The mixture A₃B₂C in a three-dimensional trap, with Coulomb forces

Three bosons A of mass 4, two bosons B of mass 2 and one particle C of mass 1 move in ℝ³, each with p²/2m + ½mx² (ħ = ω = 1). A pair at distance r has V = 1/r for AA, V = 1.5/r for AB, V = 1/r for AC, V = 2.25/r for BB and V = 1.5/r for BC. E is the ground-state energy.

Bounds, including those on the pairs' levels, are rounded outwards (lower ones down, upper ones up). The gap and its percentage come from the printed numbers.

The total mass is 12 + 4 + 1 = 17. Post's identity makes H − 3/2 a sum of pair terms ½wp² + ½kr² + V, with k = mm′/17 and w = (m + m′)²/(17mm′). Bazley's projection certifies their levels.
pair | number | k | w | √(wk) | first order | level ≥
AA | 3 | 16/17 | 4/17 | 0.4706 | 0.7059 + 1.5958 | 1.9030
AB | 6 | 8/17 | 9/34 | 0.3529 | 0.5294 + 1.9544 | 1.8476
AC | 3 | 4/17 | 25/68 | 0.2941 | 0.4412 + 1.0093 | 1.1965
BB | 1 | 4/17 | 4/17 | 0.23529 | 0.3529 + 2.5389 | 1.7992
BC | 2 | 2/17 | 9/34 | 0.17647 | 0.2647 + 1.3820 | 1.1210
So E ≥ 1.5 + 3 × 1.9030 + 6 × 1.8476 + 3 × 1.1965 + 1.7992 + 2 × 1.1210 = 25.9253.

The internal kinetic energy of A₃ and B₂ can be reshared, since any normalized mix of pᵢ − P/N, pⱼ − P′/N′ and two species' relative momentum is conjugate to r, with P and P′ their total momenta. A share s from N bosons of total mass M gives like pairs w = 4s/M, and n unlike pairs √w = Σ√(s(N − 1)²/Mn) + √((M + M′)²/17MM′n). A gives 0.72 (was 12/17) to AA, 0.22 (was 4/17) to AB and 0.06 (was 1/17) to AC; B gives 0.719 (was 12/17) to AB, 0.223 (was 4/17) to BB and 0.058 (was 1/17) to BC (1.1 s to optimize).
pair | w, rounded down | √(wk) | first order | level ≥
AA | 0.72 × 1/3 ≥ 0.24000 | 0.47527 | 0.7129 + 1.5879 | 1.9076
AB | [√(0.22 × 1/18) + √(0.719 × 1/24) + √(8/153)]² ≥ 0.26245 | 0.351434 | 0.5272 + 1.9586 | 1.8462
AC | [√(0.06 × 1/9) + √(169/612)]² ≥ 0.36862 | 0.2945 | 0.4418 + 1.0086 | 1.1969
BB | 0.223 × 1 ≥ 0.22300 | 0.22906 | 0.3436 + 2.5731 | 1.7935
BC | [√(0.058 × 1/8) + √(25/136)]² ≥ 0.26408 | 0.17626 | 0.2644 + 1.3828 | 1.1208
Now E ≥ 1.5 + 3 × 1.9076 + 6 × 1.8462 + 3 × 1.1969 + 1.7935 + 2 × 1.1208 = 25.9258.

From above take exp(−½Σar²), with a = 0.47 for AA, 0.2 for AB, 0.14 for AC, −0.0049 for BB and 0.0029 for BC. A pair has ⟨r²⟩ = (3/2)R and ⟨1/r⟩ = 2/√(πR), where R is its resistance in a network of conductances a. Modes within A have stiffness 3 × 0.47 + 2 × 0.2 + 1 × 0.14 = 1.95 and within B have stiffness 3 × 0.2 − 2 × 0.0049 + 1 × 0.0029 = 0.5931. Energies are rounded up.
pair | R | (3/4)a(1/m + 1/m′) | (3/4)kR | ⟨V⟩ | all such pairs
AA | 2/1.95 ≈ 1.02564 | 0.1763 | 0.7240 | 1.1142 | 6.0435
AB | (2/3)/1.95 + (1/2)/0.5931 + 1/1.2057 ≈ 2.0143 | 0.1125 | 0.7110 | 1.1926 | 12.0966
AC | (2/3)/1.95 + 1/0.42577 ≈ 2.6906 | 0.1313 | 0.4749 | 0.6880 | 3.8826
BB | 2/0.5931 ≈ 3.372 | −0.0036 | 0.5951 | 1.3826 | 1.9741
BC | (1/2)/0.5931 + 1/0.31691 ≈ 3.9985 | 0.0033 | 0.3529 | 0.8465 | 2.4054
With the centre of mass, E ≤ 27.9022.

So 25.9258 ≤ E ≤ 27.9022. The gap 1.9764 is 13% of the trial state's Σ|⟨V⟩| = 15.6, and resharing gained little. Gaussians of the unrounded widths overshoot the reshared levels by totals of 0.3183 for AA, 0.9307 for AB, 0.2063 for AC, 0.2338 for BB and 0.2563 for BC, leaving 0.0310 for the trial state's extra kinetic energy and rounding.

Scaling every V gives:
V for AB | A's share to AB | Post | reshared | upper
0.3/r | 0.208 | 13.413 | 13.416 | 13.599
6/r | 0.231 | 55.997 | 55.997 | 64.435